Sturmian bounds for H₅⁴⁺ as an uneven chain

Nuclei 1–5, each of charge 1, are fixed on the z axis at 0, 0.8, 1.6, 3.2 and 4.8. An electron in ℝ³, at distances r₁, …, r₅ from them, has H = −½Δ − 1/r₁ − … − 1/r₅ in atomic units. We enclose its ground energy E.

Bounds are rounded outwards (lower ones down, upper ones up), and the ratios Mv/v up for E's lower bound and down for its upper one. Gaps and percentages of −E come from the printed bounds.

The point group is C∞v, and no two sites are equivalent. The table gives the distances Rᵢⱼ, the potential of the other charges Zⱼ, and ⟨H⟩ (rounded up) in each nucleus's own 1s orbital. Distances, overlaps and matrices are shown rounded, but used unrounded.
site | to 1 | to 2 | to 3 | to 4 | to 5 | Σ Zⱼ/Rᵢⱼ | 1s energy
1 | 0 | 0.8 | 1.6 | 3.2 | 4.8 | 2.40 | −2.37
2 | 0.8 | 0 | 0.8 | 2.4 | 4 | 3.17 | −2.74
3 | 1.6 | 0.8 | 0 | 1.6 | 3.2 | 2.81 | −2.72
4 | 3.2 | 2.4 | 1.6 | 0 | 1.6 | 1.98 | −2.33
5 | 4.8 | 4 | 3.2 | 1.6 | 0 | 1.40 | −1.82
Site 2 gives E ≤ −2.74, and merging all 5 units of charge gives E ≥ −12.5.

In the inner product of −½Δ + k²/2, k/rᵢ = Σₙ Pᵢₙ/n, where Pᵢₙ projects on the n² Sturmians of shell n about site i (hydrogen orbitals, all with exponent k). So H ≥ −k²/2 exactly when K = Σ ZᵢPᵢₙ/n is at most k (Birman–Schwinger). Past shell N, replacing 1/n by 1/(N+1) raises K and gives a lower bound on E, while replacing it by 0 gives an upper bound. As Σₙ Pᵢₙ = 1, either leaves a finite matrix.

For N = 1, K ≤ 2.5 + ½Σ ZᵢPᵢ₁, and that sum's nonzero eigenvalues are those of Mᵢⱼ = S(Rᵢⱼ)Zⱼ, with the overlap S(R) = (1+kR)e^(−kR). For a positive v, the top one lies between the least and greatest (Mv)ᵢ/vᵢ (Collatz–Wielandt). At k = 3.25, S(0.8) = 0.267, S(1.6) = 0.034, S(2.4) = 0.0036 and the rest are under 0.0005. Here are M and a v:
M | 1 | 2 | 3 | 4 | 5 | v | Mv/v
1 | 1 | 0.267 | 0.034 | <0.001 | <0.001 | 2 | 1.436
2 | 0.267 | 1 | 0.267 | 0.004 | <0.001 | 3 | 1.358
3 | 0.034 | 0.267 | 1 | 0.034 | <0.001 | 2 | 1.453
4 | <0.001 | 0.004 | 0.034 | 1 | 0.034 | 1 | 1.115
5 | <0.001 | <0.001 | <0.001 | 0.034 | 1 | 1 | 1.035
So K ≤ 2.5 + 1.453/2 ≤ 3.25, and E ≥ −5.28125.
For the upper bound, K ≥ Σ ZᵢPᵢ₁. At k = 1.9, S(0.8) = 0.551, S(1.6) = 0.193, S(2.4) = 0.058, S(3.2) = 0.016, S(4) = 0.0043 and S(4.8) = 0.0011. Here are M and a v:
M | 1 | 2 | 3 | 4 | 5 | v | Mv/v
1 | 1 | 0.551 | 0.193 | 0.016 | 0.001 | 18 | 1.913
2 | 0.551 | 1 | 0.551 | 0.058 | 0.004 | 23 | 1.902
3 | 0.193 | 0.551 | 1 | 0.193 | 0.016 | 19 | 1.912
4 | 0.016 | 0.058 | 0.193 | 1 | 0.193 | 6 | 1.915
5 | 0.001 | 0.004 | 0.016 | 0.193 | 1 | 1 | 2.586
So K reaches 1.902 ≥ 1.9, and E ≤ −1.805.

More shells, with k tuned, give these bounds in interval arithmetic. Only functions invariant under C∞v are needed, as the ground state is positive.
N | functions | tail 5/(N+1) | lower | upper | gap/(−E) | time
1 | 5 | 5/2 | −5.14 | −1.81 | 104% | 40 ms
2 | 15 | 5/3 | −3.90 | −2.40 | 47% | 30 ms
3 | 30 | 5/4 | −3.52 | −2.71 | 25% | 30 ms
4 | 50 | 1 | −3.36 | −2.89 | 15% | 30 ms
6 | 105 | 5/7 | −3.26 | −3.09 | 5.3% | 40 ms
8 | 180 | 5/9 | −3.230 | −3.172 | 1.8% | 60 ms
12 | 390 | 5/13 | −3.219 | −3.205 | 0.44% | 0.2 s
16 | 680 | 5/17 | −3.2165 | −3.2112 | 0.16% | 0.7 s
20 | 1050 | 5/21 | −3.2157 | −3.2130 | 0.084% | 1.9 s
From N = 12 to 20 the gap falls like N^−3.2. The upper bound passes site 2's −2.74 by N = 4. An uncertified Ritz calculation in 251 Gaussians gives −3.2147.

A cut only misprices the weight beyond it. Here, uncertified, are the N = 20 trial state's weights ⟨Pᵢₙ⟩ in percent, the Gaussians' ⟨1/rᵢ⟩ = −∂E/∂Zᵢ, and the same derivative of the N = 2 lower bound.
site | n=1 | 2 | 3 | 4 | 5 | 6 | 7 | 8 | n>8 | ⟨1/rᵢ⟩ | at N=2
1 | 26.5 | 37.9 | 23.9 | 7.0 | 2.1 | 0.9 | 0.5 | 0.3 | 0.9 | 0.995 | 1.38
2 | 68.4 | 24.5 | 5.7 | 0.4 | 0.3 | 0.1 | 0.2 | 0.1 | 0.3 | 1.47 | 1.92
3 | 49.7 | 34.4 | 11.7 | 1.7 | 1.2 | 0.4 | 0.2 | 0.2 | 0.5 | 1.27 | 1.42
4 | 2.5 | 8.6 | 22.8 | 29.5 | 17.9 | 7.4 | 4.0 | 2.2 | 5.1 | 0.494 | 0.762
5 | 0.1 | 0.3 | 1.8 | 6.4 | 15.2 | 22.6 | 19.3 | 10.8 | 23.5 | 0.273 | 0.746
So ⟨−½Δ⟩ ≈ −3.215 + 0.995 + 1.47 + 1.27 + 0.494 + 0.273 ≈ 1.3. Cutting only some sites from 16 shells to 2 drops the lower bound from −3.217 to −3.570 for {5} (11% of −E), −3.396 for {4} (5.6%), −3.246 for {1} (0.90%), −3.229 for {3} (0.37%) and −3.222 for {2} (0.16%).

Taking one nucleus away, with the others fixed, releases its repulsion less the rise in E:
removed | N | new E | repulsion lost | net energy released
1 | 16 | [−2.4262, −2.4229] | [2.3958, 2.3959] | [1.6030, 1.6091]
2 | 16 | [−2.1214, −2.1190] | [3.1666, 3.1667] | [2.0699, 2.0751]
3 | 16 | [−2.1691, −2.1626] | 2.8125 | [1.7594, 1.7686]
4 | 16 | [−2.7570, −2.7518] | [1.9791, 1.9792] | [1.5152, 1.5232]
5 | 16 | [−2.9470, −2.9450] | [1.3958, 1.3959] | [1.1251, 1.1299]
Losing nucleus 2 provably releases most among these.